Temple and Schur bounds for Fe₄ as a sulfide-bridged chain

Sites 1, 4 are Fe³⁺ (s = 5/2); sites 2, 3 are Fe²⁺ (s = 2). H = Σ J Sᵢ·Sⱼ over 3 bonds (model values, cm⁻¹):
J = 170 on 2–3
J = 130 on 3–4
J = 100 on 1–2
Bound E(S), the lowest energy of total spin S, and find the ground state's spin.

Bounds are rounded outwards (lower ones down, upper ones up), and the squared elements w and the terms of Schur's sum are rounded up. Errors and differences come from the printed numbers.

With S(…) summing spins, H is H₀ = 130 S(2,4)·S₃ plus V = 100 S₁·S₂ + 40 S₂·S₃. If S(2,4) and S(2,3,4) have spins a and b, H₀ has Kambe's levels ε = −65 a(a+1) + 65 b(b+1) − 390. Piece by piece,
  40 S₂·S(1,3) ≥ −40×2×(9/2 + 1) = −440
  60 S₁·S₂ ≥ −60×2×(5/2 + 1) = −420
Pairs in several pieces get their full J: 60 + 40 = 100 on 1–2. So V ≥ −440 − 420 = −860.

By Weyl, a sector's nth level is at least its nth ε − 860; ρ is this bound for n = 2. Its first Kambe state has ⟨H⟩ = η ≥ E, where each bond of V adds J × projection factors × the dot product of the groups it joins. V's squared elements w to other states follow from 6j symbols, and only nonzero ones are listed. Temple gives E ≥ η − Σw/(ρ − η) if η < ρ. The Schur complement gives E ≥ L if L < ρ and Σ w/(ε − 860 − L) ≤ η − L.

S = 0, 5 multiplets: (a, b) = (9/2, 5/2) at ε = −1430, (7/2, 5/2) at −845, (5/2, 5/2) at −390, (3/2, 5/2) at −65, …
  η = −1430 + 100×(44/63)×(−35/4) + 40×(4/9)×(−11) = −6710/3, between −2236.667 and −2236.666, and ρ = −1705.
  To (7/2, 5/2) at −845: w = (100 − 40)²×125/81 < 5556
  Temple: E ≥ −2236.667 − 5556/531.666 ≥ −2247.12.
  Schur: L = −2246.92 works, as 5556/541.92 ≤ 10.253 ≤ 10.253.

S = 1, 13 multiplets: (a, b) = (9/2, 5/2) at ε = −1430, (7/2, 3/2) at −1170, (9/2, 7/2) at −975, (7/2, 5/2) at −845, …
  η = −1430 + 100×(44/63)×(−31/4) + 40×(4/9)×(−11), between −2166.826 and −2166.825, and ρ = −2030.
  To (7/2, 3/2) at −1170: w = 100²×35/27 < 12963
  To (9/2, 7/2) at −975: w = 100²×1760/3969 < 4435
  To (7/2, 5/2) at −845: w = (31×100 − 35×40)²×5/3969 < 3641
  To (7/2, 7/2) at −390: w = 100²×25/3969 < 62.99
  Temple: E ≥ −2166.826 − 21101.99/136.825 ≥ −2321.06, worse than Weyl's −2290.
  Schur: L = −2244.81 works, as 12963/214.81 + 4435/409.81 + 3641/539.81 + 62.99/994.81 ≤ 60.347 + 10.823 + 6.745 + 0.064 = 77.979 ≤ 77.984.

S = 2, 18 multiplets: (a, b) = (9/2, 5/2) at ε = −1430, (7/2, 3/2) at −1170, (9/2, 7/2) at −975, (5/2, 1/2) at −910, …
  η = −1430 + 100×(44/63)×(−23/4) + 40×(4/9)×(−11) = −14190/7, between −2027.143 and −2027.142, and ρ = −2030.
  To (7/2, 3/2) at −1170: w = 100²×10/3 < 33334
  To (9/2, 7/2) at −975: w = 100²×176/147 < 11973
  To (7/2, 5/2) at −845: w = (23×100 − 35×40)²×5/3969 < 1021
  To (7/2, 7/2) at −390: w = 100²×5/294 < 170.1
  Temple fails, as η ≥ ρ.
  Schur: L = −2228.05 works, as 33334/198.05 + 11973/393.05 + 1021/523.05 + 170.1/978.05 ≤ 168.312 + 30.462 + 1.953 + 0.174 = 200.901 ≤ 200.907.

S = 3, 20 multiplets: (a, b) = (9/2, 5/2) at ε = −1430, (7/2, 3/2) at −1170, (9/2, 7/2) at −975, (5/2, 1/2) at −910, …
  η = −1430 + 100×(44/63)×(−11/4) + 40×(4/9)×(−11) = −38170/21, between −1817.62 and −1817.619, and ρ = −2030.
  To (7/2, 3/2) at −1170: w = 100²×5 = 50000
  To (9/2, 7/2) at −975: w = 100²×880/441 < 19955
  To (7/2, 5/2) at −845: w = (11×100 − 35×40)²×5/3969 < 113.4
  To (7/2, 7/2) at −390: w = 100²×25/882 < 283.5
  Temple fails, as η ≥ ρ.
  Schur: L = −2189 works, as 50000/159 + 19955/354 + 113.4/484 + 283.5/939 ≤ 314.466 + 56.371 + 0.235 + 0.302 = 371.374 ≤ 371.38.

Diagonalization certifies −2242.8557 ≤ E(0) ≤ −2242.8556. Errors from that upper end, relative to η − E ≈ −2236.666 + 2242.8556 = 6.1896, with Schur and Ritz keeping the lowest Kambe states exactly:
  Weyl: ≥ −2290 (762%)
  Temple: ≥ −2247.12 (69%)
  1 state: ≥ −2246.92 (66%), ≤ −2236.666 (100%)
  2 states: ≥ −2242.903 (0.77%), ≤ −2242.780 (1.2%)
  3 states: ≥ −2242.8562 (<0.01%), ≤ −2242.8549 (0.011%)
Second-order perturbation theory, −2236.666 − 5556/585 ≈ −2246.16, is too low by 53% of η − E.

For other spins Weyl gives E(4) ≥ −2290 from (9/2, 5/2), E(5) ≥ −2290 from (9/2, 5/2), E(6) ≥ −1835 from (9/2, 7/2), and no less for the rest. Schur improves that to E(4) ≥ −2124.37 and E(5) ≥ −1870.33. That leaves S = 0 and 1 open. With every sector diagonalized, E(0) ≤ −2242.8556 and any other spin has E ≥ −2203.698, so 0 is lowest, by at least 39.1576 cm⁻¹.